Sharing out the kinetic energy in Li₄H₃¹⁴⁺ as a piece of the diamond lattice

Nuclei 1–7, of charges 3, 1, 3, 1, 1, 3, 3, are fixed at (0,2,1), (1,1,0), (1,3,2), (2,0,1), (3,1,2), (3,3,0) and (4,2,1), in units of 0.5/√3. An electron in ℝ³, at distances r₁, …, r₇ from them, has H = −½Δ − 3/r₁ − 1/r₂ − 3/r₃ − 1/r₄ − 1/r₅ − 3/r₆ − 3/r₇ in atomic units. How well do fragments of fewer than 7 nuclei bound its ground energy E from below?

Bounds are rounded outwards (lower ones down, upper ones up). Gaps, and the percentages of them closed, come from the printed bounds.

The point group C₂ makes the sites within {1,7}, {2,5} and {3,6} equivalent. The distances are
site | to 1 | to 2 | to 3 | to 4 | to 5 | to 6 | to 7
1 | 0 | 0.5 | 0.5 | 0.816 | 0.957 | 0.957 | 1.15
2 | 0.5 | 0 | 0.816 | 0.5 | 0.816 | 0.816 | 0.957
3 | 0.5 | 0.816 | 0 | 0.957 | 0.816 | 0.816 | 0.957
4 | 0.816 | 0.5 | 0.957 | 0 | 0.5 | 0.957 | 0.816

If H is an average of Hamiltonians with charges on fewer sites, E is at least the average of their ground energies, since H's ground state is a trial state for each of these fragments. If each fragment's weight is shared among its images under C₂, it's enough to match the total charges 6 on {1,7}, 2 on {2,5}, 6 on {3,6} and 1 on {4}. Single atoms do best with charge 15 each and the weights 2/5, 2/15, 2/5 and 1/15, which gives E ≥ −112.5. For more sites, a search with linear programs picks weights, and charges in steps of 1. Beyond pairs it skips some sets of sites, favouring the most spread out. Pairs are certified in spheroidal coordinates, larger fragments by Birman–Schwinger.

With nearest-neighbour pairs:
−½Δ − 7/r₁ − 8/r₂ (sites 0.5 apart) ≥ −47.23, weight 3/28
−½Δ − 7/r₁ − 8/r₃ (sites 0.5 apart) ≥ −47.23, weight 3/4
−½Δ − 8/r₂ − 7/r₄ (sites 0.5 apart) ≥ −47.23, weight 1/7
The charges add up: (3/28)(7) + (3/4)(7) = 6 on {1,7}; (3/28)(8) + (1/7)(8) = 2 on {2,5}; (3/4)(8) = 6 on {3,6}; (1/7)(7) = 1 on {4}. So E ≥ −(3/28)(47.23) − (3/4)(47.23) − (1/7)(47.23) ≥ −47.23.

With all pairs:
−½Δ − 7/r₁ − 7/r₅ (sites 0.957 apart) ≥ −32.16, weight 1/7
−½Δ − 7/r₁ − 7/r₆ (sites 0.957 apart) ≥ −32.16, weight 3/14
−½Δ − 8/r₁ − 8/r₆ ≥ −40.58, weight 7/16
−½Δ − 8/r₂ − 8/r₅ (sites 0.816 apart) ≥ −42.32, weight 1/16
−½Δ − 7/r₃ − 7/r₄ (sites 0.957 apart) ≥ −32.16, weight 1/7
The charges add up: (1/7)(7) + (3/14)(7) + (7/16)(8) = 6 on {1,7}; (1/7)(7) + (1/16)(16) = 2 on {2,5}; (3/14)(7) + (7/16)(8) + (1/7)(7) = 6 on {3,6}; (1/7)(7) = 1 on {4}. So E ≥ −(1/7)(32.16) − (3/14)(32.16) − (7/16)(40.58) − (1/16)(42.32) − (1/7)(32.16) ≥ −36.48.

With triples:
−½Δ − 5/r₁ − 5/r₃ − 6/r₆ (sites 0.5, 0.957, 0.816 apart) ≥ −32.21, weight 2/35
−½Δ − 4/r₁ − 4/r₃ − 5/r₇ (sites 0.5, 1.15, 0.957 apart) ≥ −22.70, weight 1/35
−½Δ − 5/r₁ − 4/r₃ − 6/r₇ ≥ −27.49, weight 11/35
−½Δ − 5/r₁ − 5/r₅ − 5/r₆ (sites 0.957, 0.957, 0.816 apart) ≥ −25.52, weight 2/5
−½Δ − 5/r₃ − 5/r₄ − 5/r₆ (sites 0.957, 0.816, 0.957 apart) ≥ −25.52, weight 1/5
The charges add up: (2/35)(5) + (1/35)(9) + (11/35)(11) + (2/5)(5) = 6 on {1,7}; (2/5)(5) = 2 on {2,5}; (2/35)(11) + (1/35)(4) + (11/35)(4) + (2/5)(5) + (1/5)(10) = 6 on {3,6}; (1/5)(5) = 1 on {4}. So E ≥ −(2/35)(32.21) − (1/35)(22.70) − (11/35)(27.49) − (2/5)(25.52) − (1/5)(25.52) ≥ −26.45.

With quadruples:
−½Δ − 3/r₁ − 3/r₂ − 4/r₃ − 5/r₇ (sites 0.5, 0.5, 1.15, 0.816, 0.957, 0.957 apart) ≥ −24.84, weight 46/77
−½Δ − 3/r₁ − 3/r₃ − 1/r₄ − 4/r₆ (sites 0.5, 0.816, 0.957, 0.957, 0.816, 0.957 apart) ≥ −17.80, weight 3/154
−½Δ − 3/r₁ − 4/r₃ − 3/r₄ − 5/r₆ ≥ −25.29, weight 41/154
−½Δ − 4/r₁ − 4/r₃ − 2/r₄ − 5/r₆ ≥ −26.39, weight 1/11
−½Δ − 4/r₂ − 5/r₃ − 4/r₅ − 5/r₆ (sites 0.816, 0.816, 0.816, 0.816, 0.816, 0.816 apart) ≥ −30.86, weight 2/77
The charges add up: (46/77)(8) + (3/154)(3) + (41/154)(3) + (1/11)(4) = 6 on {1,7}; (46/77)(3) + (2/77)(8) = 2 on {2,5}; (46/77)(4) + (3/154)(7) + (41/154)(9) + (1/11)(9) + (2/77)(10) = 6 on {3,6}; (3/154)(1) + (41/154)(3) + (1/11)(2) = 1 on {4}. So E ≥ −(46/77)(24.84) − (3/154)(17.80) − (41/154)(25.29) − (1/11)(26.39) − (2/77)(30.86) ≥ −25.12.

All 7 nuclei together, with 9 Sturmian shells each, give −23.161 ≤ E ≤ −23.077 in 1.1 s. Gaps are measured from −23.077.
fragments | site sets tried | lower | gap/(−E) | previous gap closed | added time
atoms | 4 | −112.5 | 387% | – | –
nearest-neighbour pairs | 3 | −47.23 | 105% | 73% | 60 ms
all pairs | 11 | −36.48 | 58% | 45% | 0.2 s
triples | 11 | −26.45 | 15% | 75% | 12 s
quadruples | 8 | −25.12 | 8.9% | 39% | 29 s

By weight, the chosen pairs are 0.948 apart, against 0.782 over all 21 pairs. Searching again without one pair and its equivalents takes −36.48 to −36.92 for {3,4}, −36.50 for {1,6}, −36.49 for {1,5} and −36.48 for {2,5}. The pair bound lets each fragment choose its own state, with these uncertified moments:
state | ⟨−½Δ⟩ | ⟨1/r⟩ at 1,7 | ⟨1/r⟩ at 2,5 | ⟨1/r⟩ at 3,6 | ⟨1/r⟩ at 4
{1,5}, charges 7, 7 | 23.1 | 3.94 | 3.94 | – | –
{1,6}, charges 7, 7 | 23.1 | 3.94 | – | 3.94 | –
{1,6}, charges 8, 8 | 30.9 | 4.47 | – | 4.47 | –
{2,5}, charges 8, 8 | 30.0 | – | 4.52 | – | –
{3,4}, charges 7, 7 | 23.1 | – | – | 3.94 | 3.94
all 7 | 5.7 | 1.90 | 1.60 | 2.14 | 1.35
On average they pay 26.9 of kinetic energy for 63.4 of attraction, where the real state pays 5.7 for 28.8.